Lehmann's and Ritz's bounds from two functions for a well between two plateaus

(a) A particle on the line has H = −d²/dx² + V with V = 36 tanh⁴x − 2 tanh x (ħ²/2m = 1). E₀ < E₁ < … are its levels. Enclose E₀ and E₁ with 2 × 2 matrices.
(b) As in (a), with V = 60 tanh⁴x − 2 tanh x.

Bounds, including those on roots, are rounded outwards (lower ones down, upper ones up). Percentage gaps come from the rounded numbers as printed.

(a) Put t = tanh x ∈ (−1, 1), so that t′ = 1 − t² and V = 36t⁴ − 2t, which tends to 38 on the left and 34 on the right.

Let E₂ mean the edge of the continuum if there is no third level. The Rosen–Morse potential V₀ = 30t² − 5t/2 has levels eₙ = 30 − (5 − n)² − (25/16)/(5 − n)² while 5 − n > √5/2, and a continuum from 55/2. Since
  V − V₀ + 27/4 = 36t⁴ − 30t² + t/2 + 27/4 = 36(t² − 5/12)² + (1/2)(t + 1) ≥ 0
min–max gives E₂ ≥ 2999/144 − 27/4 = 2027/144 > 14.

Put K = H − 14, and take χ₁ = φ = e^(x/2) sech⁴x and χ₂ = tφ. Then Kχ₁ = (36t⁴ − 20t² + 2t − 41/4)φ and Kχ₂ = (36t⁵ − 30t³ + 3t² − t/4 − 1)φ. Averaging over the normalized φ², (n + 8)⟨tⁿ⁺¹⟩ = n⟨tⁿ⁻¹⟩ + ⟨tⁿ⟩, so ⟨t⟩ = 1/8, ⟨t²⟩ = 1/8, ⟨t³⟩ = 3/80, ⟨t⁴⟩ = 3/80, ⟨t⁵⟩ = 1/64, ⟨t⁶⟩ = 1/64, ⟨t⁷⟩ = 1/128, ⟨t⁸⟩ = 1/128, ⟨t⁹⟩ = 9/2048 and ⟨t¹⁰⟩ = 9/2048. Then
  A₁₁ = (χ₁, Kχ₁) = ⟨36t⁴ − 20t² + 2t − 41/4⟩ = 27/20 − 5/2 + 1/4 − 41/4 = −223/20
  A₁₂ = (χ₁, Kχ₂) = ⟨36t⁵ − 30t³ + 3t² − t/4 − 1⟩ = 9/16 − 9/8 + 3/8 − 1/32 − 1 = −39/32
  A₂₂ = (χ₂, Kχ₂) = ⟨36t⁶ − 30t⁴ + 3t³ − t²/4 − t⟩ = 9/16 − 9/8 + 9/80 − 1/32 − 1/8 = −97/160
  B₁₁ = (Kχ₁, Kχ₁) = ⟨1296t⁸ − 1440t⁶ + 144t⁵ − 338t⁴ − 80t³ + 414t² − 41t + 1681/16⟩ = 81/8 − 45/2 + 9/4 − 507/40 − 3 + 207/4 − 41/8 + 1681/16 = 10071/80
  B₁₂ = (Kχ₁, Kχ₂) = ⟨1296t⁹ − 1800t⁷ + 180t⁶ + 222t⁵ − 156t⁴ + 637t³/2 − 45t²/4 + 9t/16 + 41/4⟩ = 729/128 − 225/16 + 45/16 + 111/32 − 117/20 + 1911/160 − 45/32 + 9/128 + 41/4 = 827/64
  B₂₂ = (Kχ₂, Kχ₂) = ⟨1296t¹⁰ − 2160t⁸ + 216t⁷ + 882t⁶ − 252t⁵ + 24t⁴ + 117t³/2 − 95t²/16 + t/2 + 1⟩ = 729/128 − 135/8 + 27/16 + 441/32 − 63/16 + 9/10 + 351/160 − 95/128 + 1/16 + 1 = 241/64
and the overlaps are S = [[1, 1/8], [1/8, 1/8]]. A is negative definite, with determinant 135023/25600.

Write E = 14 − s. Ritz's det(A + sS) = 0 is 400s² − 6200s + 19289 = 0, with roots of at least 11.19 and 4.309. Lehmann's det(B + sA) = 0 is 540092s² − 8889236s + 31443995 = 0, with roots of at most 11.313 and 5.147. The latter is Ritz's method for 1/K on the vectors Kχ, and gives lower bounds on E₀ and E₁, since K has no third negative level.

So 2.687 ≤ E₀ ≤ 2.810 and 8.853 ≤ E₁ ≤ 9.691, gaps of 1.8% and 12% of the numerical spacing. The uncertified numerical values are 2.7572 and 9.4652.

(b) Put t = tanh x ∈ (−1, 1), so that t′ = 1 − t² and V = 60t⁴ − 2t, which tends to 62 on the left and 58 on the right.

The Rosen–Morse potential V₀ = 42t² − 2t has levels eₙ = 42 − (6 − n)² − 1/(6 − n)² while 6 − n > 1, and a continuum from 40. Since
  V − V₀ + 59/8 = 60t⁴ − 42t² + 59/8 = 60(t² − 7/20)² + 1/40 ≥ 0
min–max gives E₂ ≥ 415/16 − 59/8 = 297/16 > 37/2.

Put K = H − 37/2, and take χ₁ = φ = e^(x/2) sech⁵x and χ₂ = tφ. Then Kχ₁ = (60t⁴ − 30t² + 3t − 55/4)φ and Kχ₂ = (60t⁵ − 42t³ + 4t² − 7t/4 − 1)φ. Averaging over the normalized φ², (n + 10)⟨tⁿ⁺¹⟩ = n⟨tⁿ⁻¹⟩ + ⟨tⁿ⟩, so ⟨t⟩ = 1/10, ⟨t²⟩ = 1/10, ⟨t³⟩ = 1/40, ⟨t⁴⟩ = 1/40, ⟨t⁵⟩ = 1/112, ⟨t⁶⟩ = 1/112, ⟨t⁷⟩ = 1/256, ⟨t⁸⟩ = 1/256, ⟨t⁹⟩ = 1/512 and ⟨t¹⁰⟩ = 1/512. Then
  A₁₁ = (χ₁, Kχ₁) = ⟨60t⁴ − 30t² + 3t − 55/4⟩ = 3/2 − 3 + 3/10 − 55/4 = −299/20
  A₁₂ = (χ₁, Kχ₂) = ⟨60t⁵ − 42t³ + 4t² − 7t/4 − 1⟩ = 15/28 − 21/20 + 2/5 − 7/40 − 1 = −361/280
  A₂₂ = (χ₂, Kχ₂) = ⟨60t⁶ − 42t⁴ + 4t³ − 7t²/4 − t⟩ = 15/28 − 21/20 + 1/10 − 7/40 − 1/10 = −193/280
  B₁₁ = (Kχ₁, Kχ₁) = ⟨3600t⁸ − 3600t⁶ + 360t⁵ − 750t⁴ − 180t³ + 834t² − 165t/2 + 3025/16⟩ = 225/16 − 225/7 + 45/14 − 75/4 − 9/2 + 417/5 − 33/4 + 3025/16 = 63307/280
  B₁₂ = (Kχ₁, Kχ₂) = ⟨3600t⁹ − 4320t⁷ + 420t⁶ + 330t⁵ − 306t⁴ + 642t³ − 121t²/4 + 337t/16 + 55/4⟩ = 225/32 − 135/8 + 15/4 + 165/56 − 153/20 + 321/20 − 121/40 + 337/160 + 55/4 = 10127/560
  B₂₂ = (Kχ₂, Kχ₂) = ⟨3600t¹⁰ − 5040t⁸ + 480t⁷ + 1554t⁶ − 456t⁵ + 163t⁴ + 70t³ − 79t²/16 + 7t/2 + 1⟩ = 225/32 − 315/16 + 15/8 + 111/8 − 57/14 + 163/40 + 7/4 − 79/160 + 7/20 + 1 = 1597/280
and the overlaps are S = [[1, 1/10], [1/10, 1/10]]. A is negative definite, with determinant 677577/78400.

Write E = 37/2 − s. Ritz's det(A + sS) = 0 is 2352s² − 50344s + 225859 = 0, with roots of at least 15.004 and 6.399. Lehmann's det(B + sA) = 0 is 903436s² − 20329928s + 100616329 = 0, with roots of at most 15.154 and 7.35.

So 3.346 ≤ E₀ ≤ 3.496 and 11.150 ≤ E₁ ≤ 12.101, gaps of 1.8% and 11% of the numerical spacing. The uncertified numerical values are 3.4248 and 11.7907.